Casimir bounds for Ni₁₂ as a 12-site fragment of the honeycomb lattice

All 12 sites are Ni²⁺ (s = 1). H = Σ J Sᵢ·Sⱼ over 12 bonds (model values, cm⁻¹):
J = 10 on 1–4, 2–3, 2–5, 4–5, 4–6, 5–7, 6–8, 7–9, 8–9, 8–10, 9–11, 11–12
Bound E₀, the lowest of its 531,441 energies, by splitting H into solvable pieces.

Bounds are rounded outwards (lower ones down, upper ones up). Gaps, the slack and its shares come from the printed numbers.

If H is a sum of pieces, E₀ is at least the sum of their lowest eigenvalues. S(A) sums the spins on the sites A, so S(A)² = Σ s(s+1) + 2Σ Sᵢ·Sⱼ. Two such spins of sizes a and b, coupled to c (written a ⊗ b → c), have S(A)·S(B) = [c(c+1) − a(a+1) − b(b+1)]/2. Images are under (1 10)(2 11)(3 12)(4 8)(5 9).

Minimizing each bond, E₀ ≥ −12×10×1×(1 + 1) = −240. That would need S₄·S(1,5,6) = −3×2 = −6, below its minimum −4.

A star is a site with some of its neighbours. A linear program shares the couplings among stars:
  10 S₄·S(1,5,6) ≥ −10×1×(3 + 1) = −40; likewise S₈·S(6,9,10)
  10 S₂·S(3,5) ≥ −10×1×(2 + 1) = −30; likewise S₁₁·S(9,12)
  10 S₇·S(5,9) ≥ −10×1×(2 + 1) = −30
So E₀ ≥ −2×40 − 2×30 − 30 = −170.

Any state's mean energy bounds E₀ from above. A collinear state with 2, 4, 7, 8, 11 down satisfies every bond and gives −12×10 = −120. In a coupled state Sᵢ acts as gᵢS(A) (projection theorem), with g = 1 at first. Joining A to B adds the energy K times the product S(A)·S(B), where K = Σ J gᵢgⱼ over the bonds between them:
  Align S(1,6) to 2: g = 1/2.
  Align S(3,5) to 2: g = 1/2.
  Align S(9,12) to 2: g = 1/2.
  S₂ with S(3,5), 1 ⊗ 2 → 1: product (2 − 2 − 6)/2 = −3, K = 2×10×(1/2) = 10, energy −30; g scales by (2 − 3)/2 = −1/2 and 3/2.
  S(9,12) with S₁₁, 2 ⊗ 1 → 1: product (2 − 6 − 2)/2 = −3, K = 2×10×(1/2) = 10, energy −30; g scales by (6 − 3)/2 = 3/2 and −1/2.
  S(1,6) with S(2,3,5), 2 ⊗ 1 → 3: product (12 − 6 − 2)/2 = 2, K = 0, energy 0; g scales by (6 + 2)/12 = 2/3 and 1/3.
  S(1,2,3,5,6) with S₄, 3 ⊗ 1 → 2: product (6 − 12 − 2)/2 = −4, K = 2×10×(1/3) + 10×(1/4) = 55/6, energy −110/3; g scales by (12 − 4)/6 = 4/3 and −1/3.
  S(1…6) with S(9,11,12), 2 ⊗ 1 → 3: product (12 − 6 − 2)/2 = 2, K = 0, energy 0; g scales by (6 + 2)/12 = 2/3 and 1/3.
  S(1…6,9,11,12) with S₇, 3 ⊗ 1 → 2: product (6 − 12 − 2)/2 = −4, K = 10×(2/9) + 10×(1/4) = 85/18, energy −170/9; g scales by (12 − 4)/6 = 4/3 and −1/3.
  S(1…7,9,11,12) with S₁₀, 2 ⊗ 1 → 3: product (12 − 6 − 2)/2 = 2, K = 0, energy 0; g scales by (6 + 2)/12 = 2/3 and 1/3.
  S(1…7,9,10,11,12) with S₈, 3 ⊗ 1 → 2: product (6 − 12 − 2)/2 = −4, K = 10×(64/243) + 10×(2/9) + 10×(1/3) = 1990/243, energy −7960/243.
So E₀ ≤ −2×30 − 110/3 − 170/9 − 7960/243 < −148.31, with S = 2.

method | certified E₀ | relative gap to −159.74
12 bonds | ≥ −240.00 | 50%
+ 20 stars | ≥ −170.00 | 6.4%
+ mixtures of S(A)², S(B)², S(A)·S(B) on pairs, ≤ 6 connected sites, stars or bicliques (0.3 s) | ≥ −170.00 | 6.4%
SDP, ⟨O†O⟩ ≥ 0 for O linear in the spins (36 moments, <0.1 s) | ≥ −240.01 | 50%
SDP, O quadratic (1167 moments, 1 s) | ≥ −161.42 | 1.1%
collinear | ≤ −120.00 | 25%
coupled | ≤ −148.31 | 7.2%
matrix-product state (80 multiplets kept, S = 2, 1 s) | ≤ −159.74 | 0

Uncertified ⟨Sᵢ·Sⱼ⟩, averaged over images, in the matrix-product state (coupled state in brackets): −1.442 (−1.333) on 1–4, −1.682 (−1.500) on 2–3, −1.159 (−1.500) on 2–5, −1.100 (−0.944) on 4–5, −1.269 (−1.193) on 4–6, −1.336 (−0.944) on 5–7. The last split's slack, −159.74 + 170 = 10.26, divides among its pieces by how far their means in that state (from unrounded correlations) exceed their minima:
piece | mean | minimum | share with images
10 S₄·S(1,5,6) | −38.1 | −40 | 37%
10 S₇·S(5,9) | −26.7 | −30 | 32%
10 S₂·S(3,5) | −28.4 | −30 | 31%